Free energy of a spin-3/2 Heisenberg cluster of six sites

Quantum spins a, b, c, d, e, f of size 3/2 have H = ΣJ S·S′ = a·b + a·c + d·e + d·f + 3 (a·d + e·f). With ħ and Boltzmann's constant 1, bound F = −T ln Z at T = 8.

Bounds are rounded outwards (lower ones down, upper ones up), and the gaps between them come from the printed numbers.

There are 4⁶ = 4096 states. With X = S(S + 1) = 15/4, the means mₙ of Hⁿ over them are m₁ = 0, m₂ = ΣJ²XX′/3 = (4×(15/4)² + 2×9×(15/4)²)/3 = 825/8 and, with one triangle, def, m₃ = (2/3)ΣΠ(JX) − ΣJ³XX′/6 = (2/3)(10125/64) − (6525/8)/6 = −975/32. Exact integer traces give the next ones as 206715/8, −964125/32, 2247739155/256, −1483391595/64.

Adding angular momenta, a·(b + c) ≥ −6, 3 a·d ≥ −45/4, d·(e + f) ≥ −6 and 3 e·f ≥ −45/4, so H ≥ −69/2. Parallel spins give the ceiling 45/2.

Z/4096 is the mean over the spectrum of φ(x) = exp(−(1/8)x), whose derivatives alternate in sign. A Gauss, Radau or Lobatto rule replaces the spectrum by a few weighted nodes with the same first K moments. It fixes none, one or both of those two ends as nodes, and the others are the roots of an orthogonal polynomial. By Hermite's remainder it overestimates Z if it has a node at −69/2, and otherwise underestimates it.
K = 2: Radau gives (275/3449) φ(−69/2) + 0.9203 φ(275/92) ≈ 5.950 + 0.633, so F ≥ −81.619.
   Radau gives (54/65) φ(−55/12) + (11/65) φ(45/2) ≈ 1.4733 + 0.0102, so F ≤ −69.697.
K = 3: Lobatto gives 0.033674 φ(−69/2) + 0.8472 φ(−1.793) + 0.11915 φ(45/2) ≈ 2.513 + 1.060 + 0.007, so F ≥ −76.746.
   Gauss, from the roots of 88x² + 26x − 9075, gives 0.49273 φ(−10.304) + 0.5073 φ(10.01) ≈ 1.7864 + 0.1452, so F ≤ −71.808.
K = 4: Radau, from the roots of x² − 4.4250x − 89.015, gives 0.011253 φ(−69/2) + 0.58721 φ(−7.4782) + 0.4015 φ(11.90) ≈ 0.8398 + 1.4954 + 0.0907, so F ≥ −73.632.
   Radau, from the roots of 192320x² + 1612852x − 12701195, gives 0.327309 φ(−13.3378) + 0.6137 φ(4.951) + 0.05896 φ(45/2) ≈ 1.7339 + 0.3305 + 0.0035, so F ≤ −72.354.
K = 5: Lobatto, from the roots of x² + 3.9252x − 74.042, gives 0.0050096 φ(−69/2) + 0.418210 φ(−10.7883) + 0.53035 φ(6.8631) + 0.04643 φ(45/2) ≈ 0.37385 + 1.61086 + 0.22490 + 0.00279, so F ≥ −72.895.
   Gauss, from the roots of x³ + 1.27356x² − 250.187x − 100.867, gives 0.19289 φ(−16.270) + 0.58794 φ(−0.40260) + 0.2192 φ(15.40) ≈ 1.4742 + 0.6183 + 0.0320, so F ≤ −72.570.
K = 6: Radau, from the roots of x³ − 3.9366x² − 227.13x + 362.91, gives 0.0019578 φ(−69/2) + 0.26312 φ(−14.057) + 0.55909 φ(1.5721) + 0.17583 φ(16.422) ≈ 0.146 + 1.525 + 0.459 + 0.023, so F ≥ −72.678.
   Radau, from the roots of x³ + 11.02576x² − 168.4025x − 744.9216, gives 0.128492 φ(−18.0651) + 0.50985 φ(−3.8031) + 0.3326 φ(10.84) + 0.02907 φ(45/2) ≈ 1.2291 + 0.8202 + 0.0858 + 0.0017, so F ≤ −72.616.

Twenty traces took 14 s. Gaps are relative to −T ln 4096 − F, which is 6.09 at the last row's midpoint.
K | F ≥ | F ≤ | gap
6 | −72.678 | −72.616 | 1.0%
7 | −72.641 | −72.628 | 0.21%
8 | −72.6329 | −72.6309 | 0.033%
9 | −72.63170 | −72.63140 | 0.0049%
10 | −72.631508 | −72.631468 | 0.00066%
11 | −72.6314823 | −72.6314773 | 8.2×10⁻⁵%
For the lower bound at K = 6, the bond-by-bond floor −75/2 gives −72.689, and the floor −25.65 from a certified diagonalization gives −72.651.

The susceptibility has χT = tr M²e^(−H/T)/Z, with M = ΣSᶻ. The same rules bound that trace, on the spectrum weighted by M², and it is divided by the opposite bound on Z. The mean of M² over all states is ΣX/3 = 15/2, that of M²H is (2/9)ΣJXX′ = 125/4, and higher powers of H give 14325/16, 551615/64, 15891525/64, 773461925/256. With K = 12:
T | F ≥ | F ≤ | χT ≥ | χT ≤
32 | −267.778 | −267.777 | 6.586 | 6.587
16 | −136.268 | −136.267 | 5.807 | 5.808
8 | −72.632 | −72.631 | 4.646 | 4.647
4 | −43.860 | −43.858 | 3.490 | 3.493
2 | −32.51 | −32.27 | 2.67 | 3.61